Relaxation rate of a kinetically constrained three-state chain

In equilibrium the sites of an infinite chain independently hold 0, 1 or 2, with probabilities 1/4, 1/2 and 1/4. Site i is redrawn at rate 1 in the surroundings 0·1, 0·2, 1·1, 2·1 and at rate 2 in the surroundings 0·0, 1·2, 2·0 (the dot is site i), and is frozen otherwise. Bound the generator's gap Δ.

All bounds are rounded outwards (lower ones down, upper ones up). The percentage width comes from the printed bounds.

Minus the generator is H = Σhᵢ, where hᵢ = g(1 − average over site i), and the rate g depends on the context, which is written with a dot for that site. A site with 1 on its right is always mobile, so that string can spread to free any site, and only constants are invariant.

On 2 free sites (in parentheses) between fixed ones, the slowest blocks of H are
0(00,01,02,10,11,12,20,21,22)0: [[12,−4,−2,−4,0,0,−2,0,0], [−2,7,−2,0,−2,0,0,−1,0], [−2,−4,9,0,0,−2,0,0,−1], [−2,0,0,4,0,0,−2,0,0], [0,−1,0,0,2,0,0,−1,0], [0,0,−1,0,0,2,0,0,−1], [−2,0,0,−4,0,0,12,−4,−2], [0,−1,0,0,−2,0,−2,7,−2], [0,0,−1,0,0,−2,−2,−4,9]]/4, characteristic polynomial x(2x − 1)(x − 3)(x² − 3x + 1)(2x² − 9x + 8)(2x² − 10x + 9), eigenvalues 0, (3 − √5)/2, 1/2, (5 − √7)/2, (9 − √17)/4, …
1(00,01,02,11,12,20,21,22)0 (and 1 more with this spectrum): [[6,−4,−2,0,0,0,0,0], [−2,7,−2,−2,0,0,−1,0], [−2,−4,12,0,−4,0,0,−2], [0,−1,0,2,0,0,−1,0], [0,0,−2,0,4,0,0,−2], [0,0,0,0,0,6,−4,−2], [0,−1,0,−2,0,−2,7,−2], [0,0,−2,0,−4,−2,−4,12]]/4, characteristic polynomial x(x − 1)(2x³ − 12x² + 20x − 7)(x³ − 7x² + 14x − 7), eigenvalues 0, 0.474, 0.753, 1, 2.26, …

A short certificate, checked exactly, is M = 0.35{h₁,h₂} + 0.5{h₂,h₃} + 0.15{h₃,h₄} + 0.6{h₁,h₃} + 0.4{h₂,h₄} + {h₁,h₄} + ΣᵢΣ_P aᵢ(P) g(P) Pᵢ ≥ 0, where h = Σg(P) P, with one projector P for each context:
context | g | a₁, a₂, a₃, a₄ | g − Σa
0·0 | 2 | 0, 0.6, 1.05, 0.19 | 0.16
0·1 | 1 | 0.15, 0.3, 0.32, 0.07 | 0.16
0·2 | 1 | 0.12, 0.4, 0.25, 0.07 | 0.16
1·1 | 1 | 0.2, 0.5, 0.15, −0.01 | 0.16
1·2 | 2 | 0.25, 0.9, 0.55, 0.14 | 0.16
2·0 | 2 | 0.4, 0.75, 0.56, 0.13 | 0.16
2·1 | 1 | 0.15, 0.34, 0.3, 0.05 | 0.16
The anticommutators have total weight 1 at each distance up to 3, as in H², and farther terms commute and have products ≥ 0. So the translates of M add up to at most H² − 0.16H, and Δ ≥ 0.16.

Upper bounds. A test function Σₓe^(ikx)uₓ gives Δ ≤ f/S, its Dirichlet form over its variance, per site. Below, [w] is 1 where the string w occurs and 0 elsewhere. For u = [0] at k = 0, f sums probability × rate × |change|² over one direction of each move that contributes: (1→0)1 1/4 × 1/4 × 1; (2→0)1 1/8 × 1/4 × 1; 0(1→0)0 1/32 × 1/2 × 1; 0(1→0)2 1/32 × 1/4 × 1; 0(2→0)0 1/64 × 1/2 × 1; 0(2→0)2 1/64 × 1/4 × 1; 1(1→0)2 1/16 × 1/2 × 1; 1(2→0)2 1/32 × 1/2 × 1; 2(1→0)0 1/32 × 1/2 × 1; 2(2→0)0 1/64 × 1/2 × 1. S is the Fourier sum of the covariances at all distances. The best few distinct bounds from each length of string, with k the best multiple of π/2 or π/3 for each u:
u | mean | covariance at distance 0, 1, … | k | S | f | Δ ≤
[0] | 1/4 | 3/16 | 0 | 3/16 | 51/256 | 17/16
[10] | 1/8 | 7/64, −1/64 | π | 9/64 | 5/32 | 10/9
[11] | 1/4 | 3/16, 1/16 | 0 | 5/16 | 3/8 | 6/5
[110] | 1/16 | 15/256, −1/256, −1/256 | π | 15/256 | 9/128 | 6/5
[222] | 1/64 | 63/4096, 15/4096, 3/4096 | 0 | 99/4096 | 27/1024 | 12/11
Optimizing u on 1, 2, 3, 4, 5 sites (2, 6, 18, 54, 162 parameters, 0.2 s) gives Δ ≤ 17/16, 1.01, 0.696, 0.642, 0.639 at k = 0, 0, π, π, π.

Lower bounds. Let εₘ be the least nonzero level of m consecutive terms with the worst fixed boundary. Terms more than 1 apart commute, so their products are ≥ 0, and ‖h‖ ≤ 2. Squaring the block and adding its translates, as Knabe did, then gives Δ ≥ (mεₘ − 2)/(m − 1), which no length below makes positive. More flexibly, a semidefinite program makes Σᵢⱼhᵢhⱼ/(m − |i − j|) − γΣhᵢ/m + Y⊗1 − 1⊗Y ≥ 0 on the block, where Y acts on the excited states of m − 1 terms, within each class of strings that they connect. Over all translates Y cancels and only distant products are missing, so H² ≥ γH and Δ ≥ γ.
m | largest matrix | εₘ ≥ | that boundary | unknowns in Y | γ | seconds
2 | 9 | 0.3819 | 0…0 | 21 | fails (≈ −0.26) | 0.03
3 | 27 | 0.2112 | 1…0 | 292 | 0.150 | 0.2
4 | 81 | 0.2286 | 2…0 | 3108 | 0.219 | 8
5 | 243 | 0.2335 | 2…0 | – | not run | 0.3

What mattered at m = 3. Each version of that inequality is limited by a worst block state (uncertified), whose products at distance 0, 1, … add up to about the best γ, in units of its energy. With Y = 0 it has 26, 50, 24% of its energy on successive terms (averaged over degenerate states), whereas Y forces equal shares.
version | % of its energy in the leading contexts | products by distance | γ
Y = 0 | 2·0: 31, 0·0: 29, 2·1: 14, 1·1: 13, the rest: 13 | 1.679, −2.197, 0.051 | none
no products beyond distance 1 | 2·0: 20, 1·2: 18, 0·0: 17, 2·1: 14, the rest: 31 | 1.553, −1.591 | none
full | 2·1: 39, 2·0: 21, 1·2: 16, 0·2: 8, the rest: 16 | 1.409, −1.311, 0.053 | 0.150

So 0.219 ≤ Δ ≤ 0.639, a width of 66% of the upper bound.